Orientation of ¹¹B⁷⁹Br in 20 kV/cm and 60 GW/cm²

Treat ¹¹B⁷⁹Br as a rigid linear rotor with B = 14.44 GHz. A static field of 20 kV/cm acts on its dipole of 1.44 D, and a nonresonant laser of 60 GW/cm², polarized along that field, acts on its polarizability anisotropy of 3 Å³ (B3LYP/def2-TZVPPD). The coupling is 0.5034 GHz per D·kV/cm and 0.3163 GHz per Å³·GW/cm². In units of B, rounded, with constants dropped and nuclear spin ignored,

H = J² − cos θ − 3.94 cos²θ,

where θ is the angle between axis and field. The angular momentum J has projection M = 0 on the field. Bound the lowest energy E in this sector, and its ⟨cos θ⟩. All claims are about this model, not about experiment.

Bounds, including derived ones and the tabulated min U and max U, are rounded outwards (lower ones down, upper ones up). Slacks come from the printed numbers.

Put c = cos θ and write the state's θ dependence as f(c). Then H takes f to −(1 − c²)f″ + 2cf′ + (−c − 3.94c²)f. Dropping the derivatives gives E ≥ −4.94, from c = 1. The field-free state f = 1 has ⟨c⟩ = 0 and ⟨c²⟩ = 1/3, so E ≤ −1.3133.

For f = exp(∫W dc) the local energy is

U = −c − 3.94c² + 2cW − (1 − c²)(W′ + W²),

and Barta's inequalities put E between its least and greatest values on [−1, 1]. The least is concave in W, so finding a good polynomial W is a convex problem.

W = 0.5 gives U = −0.25 − 3.69c², with minima −3.94 at c = ±1.

W = 0.59 + 0.98c gives U = −1.3281 − 0.9764c − 1.6123c² + 1.1564c³ + 0.9604c⁴, with minima −2.160 at c = −1 and −2.177 at c = 0.73.

W = 0.8456 + 1.0812c − 0.422c² gives U ≈ −1.79624 − 0.29333c − 0.43667c² + 1.05306c³ + 0.27722c⁴ − 0.91253c⁵ + 0.17808c⁶, with minima −1.9302 at c = −0.75, −1.9301 at c = 0.55 and −1.9304 at c = 1.

In the table, Ritz's upper bound uses a polynomial f of one degree more than W. Degree 25 gives E ≤ −1.89787467, which is 0.585 below the field-free state's energy. Slack is the distance from min U up to that bound, relative to 0.585. The moments are those of the dual optimum, an uncertified distribution on the lowest points of U.

degree of W | min U | slack | max U | Ritz | ⟨c⟩ | ⟨c²⟩ | time
0 | −4.0 | 359% | −0.2 | −1.58 | 0.000 | 1.000 | 20 ms
1 | −2.18 | 48% | −1.19 | −1.869 | 0.531 | 0.593 | 40 ms
2 | −1.931 | 5.7% | −1.62 | −1.8947 | 0.532 | 0.536 | 70 ms
3 | −1.928 | 5.1% | −1.33 | −1.89777 | 0.484 | 0.535 | 90 ms
5 | −1.8996 | 0.29% | −1.866 | −1.89787460 | 0.541 | 0.521 | 100 ms
7 | −1.89807 | 0.033% | −1.89694 | −1.89787467 | 0.548 | 0.520 | 200 ms
10 | −1.8978803 | 0.00096% | −1.89772 | −1.89787467 | 0.548 | 0.520 | 400 ms

The state of degree 25 has ⟨c⟩ = 0.548 and ⟨c²⟩ = 0.520. Altogether −1.8978803 ≤ E ≤ −1.89787467, or about −27.41 GHz for ¹¹B⁷⁹Br. Ritz's bound is at least as close as Barta's in every row. The constant W = 1/2 would make U flat, and the bound exact, if the cos²θ coupling were W² ≈ 0.250 in place of 3.94.

E is concave in the coupling x = 1 of cos θ, with slope −⟨cos θ⟩. Lower bounds on either side (each from its own W), with the Ritz bound at x (rounded up), therefore enclose the slope. W of degree 0 gives E ≥ −4 at x = −2 and E ≥ −4 at 4, so (−4 + 1.8)/3 ≤ ⟨cos θ⟩ ≤ (−1.8 + 4)/3, or −0.8 ≤ ⟨cos θ⟩ ≤ 0.8. W of degree 1 gives E ≥ −1.75 at x = 0 and E ≥ −2.74 at 2, so (−1.75 + 1.89)/1 ≤ ⟨cos θ⟩ ≤ (−1.89 + 2.74)/1, or 0.14 ≤ ⟨cos θ⟩ ≤ 0.85. W of degree 10 gives E ≥ −1.892417 at x = 0.99 and E ≥ −1.903369 at 1.01, so (−1.892417 + 1.897874)/0.01 ≤ ⟨cos θ⟩ ≤ (−1.897874 + 1.903369)/0.01, or 0.5457 ≤ ⟨cos θ⟩ ≤ 0.5495. The mean dipole of ¹¹B⁷⁹Br along the field is between 0.7858 and 0.7913 D.

Gaps and ratios use the printed bounds unless stated. Intermediate decimals and uncertified values are each rounded from full precision. The final lower bound is the table's at degree 10.